10 to 64 fermions held together by a logarithmic potential

N identical fermions move in the three-dimensional continuum at zero total momentum, with H = Σpᵢ²/2m + Σv(rᵢⱼ) over all pairs and v(r) = ln r. Units are ħ = m = 1. They have four spin states. Bound the bottom E of the spectrum when these hold 4 + 4 + 1 + 1, 8 + 7 + 5 + 1 or 20 + 16 + 15 + 13 particles.

Bounds are rounded outwards (lower ones down, upper ones up), with each boson energy in the summary rounded up. Gaps come from the printed numbers.

Pairs. At zero total momentum H is the sum over pairs of ap² + v with a = 2/N (Hall–Post), so an even pair is above that operator's lowest even level, and an odd pair above its lowest odd one. Even pairs outnumber odd ones by at most Σ(column − row) over the Young diagram whose columns are the spin populations.
Stars. H is also half the sum, over each choice of a central particle, of the others moving independently around it in ap² + v with a = 1/(N − 1) (Lévy-Leblond). They must fill its levels by Pauli's rule. Let Fₙ be the sum of the lowest n states; labels such as 1p count the levels within a partial wave. A spin state with n particles then contributes [(N − n)Fₙ + nFₙ₋₁]/2.
Upper bounds come from determinants of oscillator orbitals, the lowest being exp(−r²/2s), filled in the order x, y, z, xx, xy, xz, yy, …. With Q quanta, their internal kinetic energy is (Q + (3/2)(N − 1))/2s, and their potential energy is a sum of Talmi integrals Iₖ, the means of v in the densities r²ᵏ exp(−r²/2s). As v is concave in r², any tangent α + λr² lies above it, and that solvable problem bounds E from the same side (envelope theory).

N = 4 + 4 + 1 + 1. At a = 1/5 the even and odd levels are at least 0.2396 and 0.8364. The diagram gives −3, so at least 24 of the 45 pairs are odd, and E ≥ 21 × 0.2396 + 24 × 0.8364 ≥ 25.10. At a = 1/9 the lowest states are at or above −0.0543 (1s) and 0.5425 (1p ×3), so E ≥ 6 F₄ + 4 F₃ + 9 F₁ = 6 × 1.5732 + 4 × 1.0307 + 9 × (−0.0543) ≥ 13.07. The determinant has Q = 6 and ⟨H⟩ = 9.75/s + (75/4)I₀ + (45/2)I₁ + (15/4)I₂. At s = 0.433, I₀, I₁, … ≈ −0.053690, 0.27964, 0.47964, so ⟨H⟩ ≈ 22.517 + 7.084 and E ≤ 29.61. The tangent at r = 1.37 has α ≈ −0.1852 and λ ≈ 0.2664, so E ≤ 45α + 19.5√(20λ) ≤ 36.68.

N = 8 + 7 + 5 + 1. At a = 2/21 the even and odd levels are at least −0.1314 and 0.4654. The diagram gives −39, so on average at least 124.5 of the 210 pairs are odd, and E ≥ 85.5 × (−0.1314) + 124.5 × 0.4654 ≥ 46.70. At a = 1/20 the lowest states are at or above −0.4536 (1s), 0.1432 (1p ×3), 0.3495 (2s) and 0.5154 (1d ×5), so E ≥ 6.5 F₈ + 11 F₇ + 3.5 F₆ + 8 F₅ + 2.5 F₄ + 10 F₁ = 6.5 × 1.8717 + 11 × 1.3563 + 3.5 × 0.8409 + 8 × 0.3255 + 2.5 × (−0.0240) + 10 × (−0.4536) ≥ 28.03. The determinant has Q = 25 and ⟨H⟩ = 27.5/s + (3681/64)I₀ + (1587/16)I₁ + (243/32)I₂ + (555/16)I₃ + (705/64)I₄. At s = 0.262, I₀, I₁, … ≈ −0.30489, 0.028447, 0.22845, 0.37130, 0.48241, so ⟨H⟩ ≈ 104.962 + 5.214 and E ≤ 110.18. The tangent at r = 1.2 has α ≈ −0.31768 and λ ≈ 0.34722, so E ≤ 210α + 55√(42λ) ≤ 143.33.

N = 20 + 16 + 15 + 13. At a = 1/32 the even and odd levels are at least −0.6886 and −0.0918. The diagram gives −408, so at least 1212 of the 2016 pairs are odd, and E ≥ 804 × (−0.6886) + 1212 × (−0.0918) ≥ −665. At a = 1/63 the lowest states are at or above −1.0273 (1s), −0.4305 (1p ×3), −0.2242 (2s), −0.0583 (1d ×5), 0.0793 (2p ×3) and 0.2125 (1f ×7), so E ≥ 22 F₂₀ + 10 F₁₉ + 24 F₁₆ + 32.5 F₁₅ + 7.5 F₁₄ + 25.5 F₁₃ + 6.5 F₁₂ = 22 × (−1.1091) + 10 × (−1.3216) + 24 × (−1.9591) + 32.5 × (−2.1716) + 7.5 × (−2.3841) + 25.5 × (−2.5966) + 6.5 × (−2.6759) ≥ −257. The determinant has Q = 132 and ⟨H⟩ = 113.25/s + ⟨V⟩. At s = 0.112, ⟨H⟩ ≈ 1011 − 533 and E ≤ 478. The tangent at r = 0.898 has α ≈ −0.6076 and λ ≈ 0.6200, so E ≤ 2016α + 226.5√(128λ) ≤ 793.

Summary. The first bound puts every pair in the even level. The gap is between the best lower bound and the upper one, relative to the trial state's kinetic energy.
N | no Pauli rule | parity | stars | upper bound | gap
4 + 4 + 1 + 1 | 10.78 | 25.10 | 13.07 | 29.61 | 20% (parity)
8 + 7 + 5 + 1 | −27.60 | 46.70 | 28.03 | 110.18 | 60% (parity)
20 + 16 + 15 + 13 | −1389 | −665 | −257 | 478 | 73% (stars)
Subtracting the energy of a Gaussian state of as many bosons proves that antisymmetry costs at least 25.10 − 11.83 = 13.27 for N = 10, 46.70 + 22.70 = 69.40 for N = 21 and −257 + 1341 = 1084 for N = 64.